Sharing the kinetic energy among the terms of the potential ln r + 0.25r⁴ + r⁶ in four dimensions

In the continuum in four dimensions, H = −∇² + V(r) (ħ = 1, mass ½), with V(r) = ln r + 0.25r⁴ + r⁶. Bound the lowest level E for ℓ = 0, ℓ = 2 and ℓ = 4 by splitting H into three one-term problems. Errors, in brackets, are relative to the kinetic energy.

Bounds are rounded outwards (lower ones down, upper ones up), and the scaled levels ε are rounded down. Errors come from the printed numbers.

Give each term a share x of T = −∇². The lowest level of a sum is at least the sum of the lowest levels, which by scaling are [ε − ½ ln(1/x)] for ln r, 0.25^(1/3) x^(2/3) ε for 0.25r⁴ and x^(3/4) ε for r⁶. Each ε is the level for coefficients of unit size. It depends on λ, where the centrifugal term is (λ² − ¼)/r². Validated node counts bound ε from below. The best shares make ⟨T⟩ equal in the pieces' own ground states. Next, λ²/r² can have its own shares y, so that a piece's kinetic part is proportional to x(−d²/dr² − 1/(4r²)) + yλ²/r², and its own λ is λ√(y/x). The best y make the pieces agree on ⟨1/r²⟩ too. Moments are uncertified, as is a piece's slack, which is its energy in the true state minus its lowest level. Errors are measured from the middle of the true level's interval.

For ℓ = 0, λ = 1, and the true level has 6.3503 < E < 6.3504, ⟨T⟩ ≈ 4.99 and ⟨1/r²⟩ ≈ 2.26. With ε = 1.38618, 5.39422 and 6.29849, equal shares give 0.837 + 1.634 + 2.763, or E ≥ 5.23 (22%), and ⟨T⟩ ≈ 1.50, 3.27 and 6.22. Shares 0.1, 0.0938 and 0.8062 give 0.2349 + 0.7015 + 5.3588, or E ≥ 6.295 (1.1%), with ⟨T⟩ ≈ 5.00, 4.99 and 4.99, and ⟨1/r²⟩ ≈ 2.90, 2.30 and 2.18. With both kinds of share:
term | x | y | own λ | ε | level | ⟨1/r²⟩ | share of slack
ln r | 0.055 | 0.154 | 1.6733 | 1.71633 | 0.2661 | 2.27 | 86%
0.25r⁴ | 0.091 | 0.0962 | 1.0282 | 5.48779 | 0.6994 | 2.27 | 5%
r⁶ | 0.854 | 0.7498 | 0.93701 | 6.03976 | 5.3655 | 2.27 | 9%
This sums to E ≥ 6.331 (0.39%), so y removes 65% of the error. The radial function exp(−½(r/b)²) has ⟨H⟩ ≈ 2/b² + 0.211392 + ln b + 1.5b⁴ + 24b⁶. At b = 0.623 that is 5.1529 − 0.2618 + 0.2260 + 1.4033, so E ≤ 6.53 (3.6%). The radial function exp(−½(r/b)^2.6) has ⟨H⟩ ≈ 3.10952/b² + 0.0276323 + ln b + 0.60513b⁴ + 5.58796b⁶. At b = 0.789 that is 4.9950 − 0.2094 + 0.2345 + 1.3481, so E ≤ 6.369 (0.37%).

For ℓ = 2, λ = 3, and the true level has 16.67092 < E < 16.67093, ⟨T⟩ ≈ 12.4 and ⟨1/r²⟩ ≈ 0.964. With ε = 2.15784, 12.8431 and 16.0508, equal shares give 1.61 + 3.89 + 7.04, or E ≥ 12.5 (34%), and ⟨T⟩ ≈ 1.50, 7.78 and 15.8. Shares 0.0402, 0.0816 and 0.8782 give 0.5509 + 1.5221 + 14.5610, or E ≥ 16.634 (0.30%), with ⟨T⟩ ≈ 12.4, 12.4 and 12.4, and ⟨1/r²⟩ ≈ 1.12, 0.988 and 0.956. With both kinds of share:
term | x | y | own λ | ε | level | ⟨1/r²⟩
ln r | 0.015 | 0.051 | 5.5317 | 2.67772 | 0.577867 | 0.965
0.25r⁴ | 0.073 | 0.0858 | 3.2524 | 13.8836 | 1.527674 | 0.964
r⁶ | 0.912 | 0.8632 | 2.9186 | 15.6012 | 14.559757 | 0.964
This sums to E ≥ 16.6652 (0.046%), so y removes 84% of the error. The radial function r² exp(−½(r/b)^2.7) has ⟨H⟩ ≈ 7.52876/b² + 0.336315 + ln b + 1.39295b⁴ + 16.4688b⁶. At b = 0.778 that is 12.4384 + 0.0853 + 0.5103 + 3.6521, so E ≤ 16.687 (0.13%).

For ℓ = 4, λ = 5, and the true level has 29.35832 < E < 29.35833, ⟨T⟩ ≈ 21.8 and ⟨1/r²⟩ ≈ 0.688. With ε = 2.58871, 21.59 and 28.3157, equal shares give 2.0394 + 6.5386 + 12.4219, or E ≥ 20.9 (39%), and ⟨T⟩ ≈ 1.50, 13.1 and 27.9. Shares 0.023, 0.0722 and 0.9048 give 0.7026 + 2.3583 + 26.2689, or E ≥ 29.329 (0.13%), with ⟨T⟩ ≈ 21.7, 21.8 and 21.8, and ⟨1/r²⟩ ≈ 0.761, 0.702 and 0.685. With both kinds of share:
term | x | y | own λ | ε | level | ⟨1/r²⟩
ln r | 0.0077 | 0.027 | 9.3628 | 3.15626 | 0.72299 | 0.689
0.25r⁴ | 0.061 | 0.0753 | 5.5552 | 24.2039 | 2.36275 | 0.688
r⁶ | 0.9313 | 0.8977 | 4.9090 | 27.7099 | 26.26952 | 0.688
This sums to E ≥ 29.3552 (0.014%), so y removes 89% of the error. The radial function r⁴ exp(−½(r/b)^2.7) has ⟨H⟩ ≈ 12.34594/b² + 0.509243 + ln b + 2.45556b⁴ + 36.1149b⁶. At b = 0.753 that is 21.7738 + 0.2256 + 0.7895 + 6.5835, so E ≤ 29.373 (0.067%).